Lattice gas on the triangular bilayer, with a hard core, V₃ and V₄′

The infinite triangular bilayer consists of the integer points (x, y, z) with z = 0 or 1, with metric R² = x² + xy + y² + z². Each site has an occupation n = 0 or 1, and H = Σ V nᵢnⱼ, counting each pair once, with couplings labelled by symmetry class. No two particles may form a pair of class 1, 1′ or 2.

class | R² | example | pairs per site
1 | 1 | (0,0,0) to (1,0,0), Δz = 0 | 3
1′ | 1 | (0,0,0) to (0,0,1), Δz = ±1 | 1/2
2 | 2 | (0,0,0) to (1,0,1) | 3
3 | 3 | (0,0,0) to (1,1,0) | 3
4′ | 4 | (0,0,0) to (1,1,1), Δz = ±1 | 3

Bound the least energy per site E₀ at each density θ from 0 to close packing, for (V₃, V₄′) = (8, 5), (4, −1) and (5, −3).

With spatial averages θ = ⟨n⟩ and P = ⟨nᵢnⱼ⟩, the energy per site is E = 3V₃P₃ + 3V₄′P₄′. An inequality that holds in every state of a small cluster can be averaged over all the cluster's symmetry images. That makes it a linear constraint on these moments in any configuration, periodic or not. Below, a, b, c, … are the values on a cluster's sites, in order, and brackets give the classes of their pairs. Coexisting domains of two structures attain the chord between their points (θ, E). Kanamori's method proves a chord to be E₀ by writing E minus the chord as a sum of nonnegative terms.

For (8, 5), E = 24P₃ + 15P₄′. A search of periodic cells suggests these structures, with moments (θ, P₃, P₄′):
I: the empty lattice; (0, 0, 0); E = 0
II: particles only at (0,0,0), with periods (2,0,0), (0,2,0) (8-site cell); (1/8, 0, 0); E = 0
III: particles only where x − y + 3z ≡ 0 mod 6 (12-site cell); (1/6, 1/18, 1/9); E = 3

Chord I–II is exact, as E = 24P₃ + 15P₄′ ≥ 0.
On the 8-site cluster a (0,0,0), b (1,0,0), c (0,1,0), d (1,1,0), e (0,0,1), f (1,0,1), g (0,1,1), k (1,1,1) [ab, ac, ae, af, ag, bc, bd, be, bf, bg, bk, cd, ce, cf, cg, ck, df, dg, dk, ef, eg, fg, fk, gk excluded; ad, ek in class 3; ak, de in 4′], the integer N = a+b+c+d+e+f+g+k has ⟨N⟩ = 8θ and ⟨N²⟩ = 8θ + 4P₃ + 4P₄′, so (N−1)(N−2) ≥ 0 gives L₁ = 1 − 8θ + 2P₃ + 2P₄′ ≥ 0.
On the 10-site cluster a (1,−1,0), b (0,0,0), c (1,0,0), d (0,1,0), e (1,1,0), f (0,0,1), g (1,0,1), k (2,0,1), l (0,1,1), m (1,1,1), add these lines, whose means follow the arrows:
  −(b + c + d + e + f + g + l + m) → −8θ
  ad + be + fm + kl → 4P₃
  bm + ef − ak → P₄′
Over 26 allowed states the least sum is −1, so L₂ = 1 − 8θ + 4P₃ + P₄′ ≥ 0.
Chord II–III is exact, as E − (72θ − 9) = 6L₁ + 3L₂ ≥ 0.
On a (0,0,0), b (1,0,0), c (0,1,0), d (0,0,1), e (1,0,1), f (0,1,1) [all pairs excluded], only one particle fits, so L₃ = 1 − 6θ ≥ 0.
Also 1/6 − θ = (1/6)L₃, so III is close-packed.

So at chemical potential μ the ground state has θ = 1/8 for 0 < μ < 72. A linear program at fixed θ also bounds E₀, starting from the range that the one-site moment leaves each term alone (Fréchet's inequalities). The table gives its bound at the θ of II and III as larger clusters are admitted, and the worst gap there, relative to |E| = 3 of III.

θ | 1/8 | 1/6 | gap
each term alone (Fréchet) | 0 | 0 | 100%
plus L on ≤ 6 sites | 0 | 0 | 100%
plus L on ≤ 8 sites | 0 | 5/2 | 17%
plus L on ≤ 10 sites | 0 | 3 | 0

For (4, −1), E = 12P₃ − 3P₄′. The candidates are:
I: θ = 0, E = 0
IV: particles only at (0,0,0), (2,2,1), with periods (3,0,0), (0,3,0) (18-site cell); (1/9, 0, 1/18); E = −1/6
V: particles only where 2x − y + 4z ≡ 0 mod 8 (16-site cell); (1/8, 0, 1/24); E = −1/8
III: θ = 1/6, E = 1/3

On (0,1,0), (1,2,0), (2,0,1) [ab in 3; ac, bc in 4′], (a+b−c)(a+b−c−1) ≥ 0 gives L₄ = θ + P₃ − 2P₄′ ≥ 0.
Chord I–IV is exact, as E + (3/2)θ = (3/2)L₄ + (21/2)P₃ ≥ 0.
On a (1,−1,0), b (2,−1,0), c (0,0,0), d (1,0,0), e (2,0,0), f (0,1,0), g (1,1,0), k (2,1,0), l (0,2,0), m (1,2,0), o (1,0,1), p (2,0,1), r (0,1,1), s (1,1,1), add:
  6(a + m) − 2(b + c + d + e + f + g + k + l + o + p + r + s) → −12θ
  14pr + 2(bc + bg + cg + dk + dl + ef + kl) → 28P₃
  2(bs + cs + er + fp + ko + lo) − 6(ap + ar + mp + mr) → −12P₄′
  2(bf + bk + ce + cl + el + fk) − 6(ag + dm) → 0, in a further class 4, with R² = 4
  3(br + cp + kr + lp) − 6(as + mo) → 0, in a further class 5, with R² = 5
  2(bl + ck) − (ak + al + bm + cm) → 0, in a further class 6, with R² = 7
Over 97 allowed states the least sum is −2, so L₅ = 1 − 6θ + 14P₃ − 6P₄′ ≥ 0.
Chord IV–V is exact, as E − (3θ − 1/2) = (1/2)L₅ + 5P₃ ≥ 0.
On a (1,−1,0), b (0,0,0), c (1,0,0), d (2,0,0), e (0,1,0), f (1,1,0), g (0,0,1), k (1,0,1), l (2,0,1), m (0,1,1), o (1,1,1), add:
  l − (b + c + d + e + f + g + k + m + o) → −8θ
  2ae + bf + de + go + lm → 6P₃
  bo + dm + fg − el − 2al → 0, in class 4′
  bd − gl → 0, in class 4
  dg − bl → 0, in class 5
Over 34 allowed states the least sum is −1, so L₆ = 1 − 8θ + 6P₃ ≥ 0.
On a (0,0,0), b (1,0,0), c (2,0,0), d (0,1,0), e (1,1,0), f (2,1,0), g (0,2,0), k (1,2,0), l (1,0,1), m (2,0,1), o (0,1,1), p (1,1,1), r (2,1,1), s (0,2,1), t (1,2,1), add:
  −(b + c + d + g + l + m + o + s) − 2(a + e + p) → −14θ
  2(ae + bg + cd + ls + mo) + bf + ck + dk + fg + lr + mt + ot + rs → 18P₃
  2ap − (br + ct + dt + fl + fs + gr + km + ko) → −6P₄′
  2(ac + ag) − (bk + df + lt + or) → 0, in class 4
  2(am + as) − (bt + dr + fo + kl) → 0, in class 5
Over 90 allowed states the least sum is −2, so L₇ = 1 − 7θ + 9P₃ − 3P₄′ ≥ 0.
Chord V–III is exact, as E − (11θ − 3/2) = (1/2)L₆ + L₇ ≥ 0.
So θ = 1/9 for −3/2 < μ < 3 and θ = 1/8 for 3 < μ < 11.

For (5, −3), E = 15P₃ − 9P₄′. The candidates are:
I: θ = 0, E = 0
IV: θ = 1/9, E = −1/2
III: θ = 1/6, E = −1/6

Chord I–IV is exact, as E + (9/2)θ = (9/2)L₄ + (21/2)P₃ ≥ 0.
On a (0,0,0), b (1,0,0), c (2,0,0), d (0,1,0), e (1,1,0), f (2,1,0), g (0,2,0), k (1,2,0), l (0,0,1), m (1,0,1), o (2,0,1), p (0,1,1), r (1,1,1), s (2,1,1), t (0,2,1), u (1,2,1), add:
  −(b + d + m + p) − 2(a + e + l + r) → −12θ
  2(ae + bf + bg + cd + dk + lr + ms + mt + op + pu) + ck + fg + ou + st → 24P₃
  2(ar + el) − (bs + bt + cp + do + du + fm + gm + kp) − 2(cu + ft + gs + ko) → −12P₄′
  2(ac + ag + lo + lt) − (bk + df + mu + ps) − 2(cg + ot) → 0, in class 4
  2(ao + at + cl + gl) − (bu + ds + fp + km) − 2(ct + go) → 0, in class 5
Over 113 allowed states the least sum is −2, so L₈ = 1 − 6θ + 12P₃ − 6P₄′ ≥ 0.
Chord IV–III is exact, as E − (6θ − 7/6) = L₄ + (7/6)L₈ ≥ 0.
So θ = 1/9 for −9/2 < μ < 6. At θ = 1/9 the linear program's bound, with Fréchet's inequalities always kept, drops from −1/2 to −7/12 without L₄. No other single L matters there.

The searches whose results were kept took 0.4 s, with candidate clusters and inequalities already listed.